Temple's bound for an excited level of LiHe₂H₃⁹⁺ as a piece of the simple cubic lattice

Nuclei 1–6, of charges 2, 2, 1, 3, 1, 1, are fixed at (0,1,0), (1,0,0), (1,1,0), (1,1,1), (1,1,2) and (1,1,3), in units of 1.2. An electron in ℝ³, at distances r₁, …, r₆ from them, has H = −½Δ − 2/r₁ − 2/r₂ − 1/r₃ − 3/r₄ − 1/r₅ − 1/r₆ in atomic units. We enclose the lowest level E that transforms like x−y under Cs, about the centroid, from a trial function's mean ⟨H⟩ and variance σ².

Bounds are rounded outwards (lower ones down, upper ones up), and gaps come from the printed numbers. Each basis's ⟨H⟩ and Eckart's numerator are rounded up, and ρ and Eckart's denominator down.

The point group Cs makes the sites within {1,2} equivalent. The distances, which the sums use unrounded, are
site | to 1 | to 2 | to 3 | to 4 | to 5 | to 6 | others' charge/distance, summed
1 | 0 | 1.70 | 1.2 | 1.70 | 2.68 | 3.79 | 4.42
3 | 1.2 | 1.2 | 0 | 1.2 | 2.4 | 3.6 | 6.53
4 | 1.70 | 1.70 | 1.2 | 0 | 1.2 | 2.4 | 4.44
5 | 2.68 | 2.68 | 2.4 | 1.2 | 0 | 1.2 | 5.24
6 | 3.79 | 3.79 | 3.6 | 2.4 | 1.2 | 0 | 3.42

All trial functions below have E's symmetry. If ρ is at most the next level of that symmetry, then ⟨(H−E)(H−ρ)⟩ ≥ 0, so E ≥ ⟨H⟩ − σ²/(ρ − ⟨H⟩) once ⟨H⟩ < ρ. Birman–Schwinger with N Sturmian shells on each of the 6 sites and a bounded tail certifies these floors under the first three such levels:
N | lowest | second | third | time
2 | −10.9 | −7.44 | −6.77 | 20 ms
4 | −6.98 | −5.04 | −4.00 | 20 ms
6 | −6.36 | −4.69 | −3.71 | 70 ms
8 | −6.20 | −4.62 | −3.67 | 0.3 s
11 | −6.134 | −4.580 | −3.649 | 2.7 s
So take ρ = −4.58.

As a first trial function u, add up
3e^(−0.6rᵢ²) + 10e^(−3rᵢ²) + 5e^(−20rᵢ²) for i = 1, and its negative for i = 2.
With T = −½Δ and V = T − H, normalized u has ⟨T⟩ = 3.23, ⟨V⟩ = 9.09, ‖Tu‖² = 27.68, 2⟨Tu,Vu⟩ = 91.96 and ⟨V²⟩ = 104.20. So ⟨H⟩ is in [−5.87, −5.86] and σ² = ‖Hu‖² − ⟨H⟩² ≈ 27.68 − 91.96 + 104.20 − 34.41, from unrounded integrals, is at most 5.52, which gives E ≥ −5.87 − 5.52/1.28 ≥ −10.2.

Now give each site Gaussians with exponents 0.06×2.5ʲ, j = 0–32 for s, 0–16 for p, 0–7 for d and 2–5 for f, and keep their combinations of that symmetry; the interval integrals take 13 s. Temple uses the Ritz vector, and Lehmann's bound is Temple's maximized over the basis, which grows in j or in angular momentum, whichever gives the smaller σ². The split is the percentage of σ² within 0.05 of a site, from 0.05 to 0.5, and beyond 0.5 (uncertified).
basis | size | ⟨H⟩ | σ² ≤ | split | Temple | Lehmann | its gap/(−E)
s, j≤4 | 5 | −5.764 | 6.84 | 39/50/11 | −11.55 | −10.41 | 76%
s, j≤7 | 8 | −5.917 | 3.95 | 78/13/9 | −8.88 | −8.32 | 39%
s, j≤11 | 12 | −5.921 | 1.11 | 60/9/31 | −6.75 | −6.71 | 13%
s, j≤16 | 17 | −5.921 | 0.508 | 14/19/67 | −6.30 | −6.30 | 6.2%
sp, j≤16 | 136 | −6.0868 | 0.149 | 40/9/51 | −6.186 | −6.175 | 1.4%
spd, j≤16 | 240 | −6.0978 | 0.0652 | 90/2/8 | −6.141 | −6.129 | 0.51%
spd, j≤21 | 245 | −6.09780 | 0.0130 | 48/11/41 | −6.1064 | −6.1052 | 0.12%
spdf, j≤21 | 321 | −6.09813 | 0.00630 | 94/2/4 | −6.1023 | −6.1020 | 0.063%
spdf, j≤26 | 326 | −6.098131 | 0.000981 | 63/9/28 | −6.09878 | −6.09871 | 0.0095%
spdf, j≤32 | 332 | −6.098131 | 0.000422 | 13/21/66 | −6.09841 | −6.09835 | 0.0036%
In the last row Temple's bound is 0.000422/1.52 ≈ 0.00028 under ⟨H⟩, and beats the Sturmian floor −6.134.

Raising the top exponent from 1.4×10⁷ to 1.3×10⁹ divides σ² by 6.4 and lifts Temple's bound by 0.0035, while the unrounded ⟨H⟩ moves by less than 10⁻⁹.

Leaving out some of the 332 functions moves the two unrounded bounds as follows:
left out | ⟨H⟩ rises by | Lehmann falls by
j>11 | 1.5×10⁻⁵ | 0.058
exponents up to 0.15 | 2.0×10⁻⁶ | 1.4×10⁻⁵
p | 0.0063 | 0.022
d | 0.0059 | 0.020
f | 0.00033 | 0.0029
those on {1,2} | 0.25 | 0.23
those on {3} | 0.00034 | 0.0049
those on {4} | 0.0042 | 0.0041
those on {5} | 7.7×10⁻⁶ | 7.0×10⁻⁵
those on {6} | 4.9×10⁻⁷ | 5.1×10⁻⁶

The second level's floor from N = 2, −7.44, is under E itself and can't serve as ρ. With ρ = −5.04 from N = 4, Temple's last gap would be 0.00040 in place of 0.00028. Lehmann's method with two levels under ρ = −3.65 gives E ≥ −6.09827. Its floor for the second level of this symmetry, with the second Ritz value, puts that level in [−4.56390, −4.56351], which is [1.53423, 1.53476] above E. By Eckart's inequality, at most (⟨H⟩ − E)/(ρ − E) ≤ 0.00014/1.51 ≤ 9.3×10⁻⁵ of the last Ritz vector's squared norm lies outside the true state. Altogether −6.09827 ≤ E ≤ −6.098131.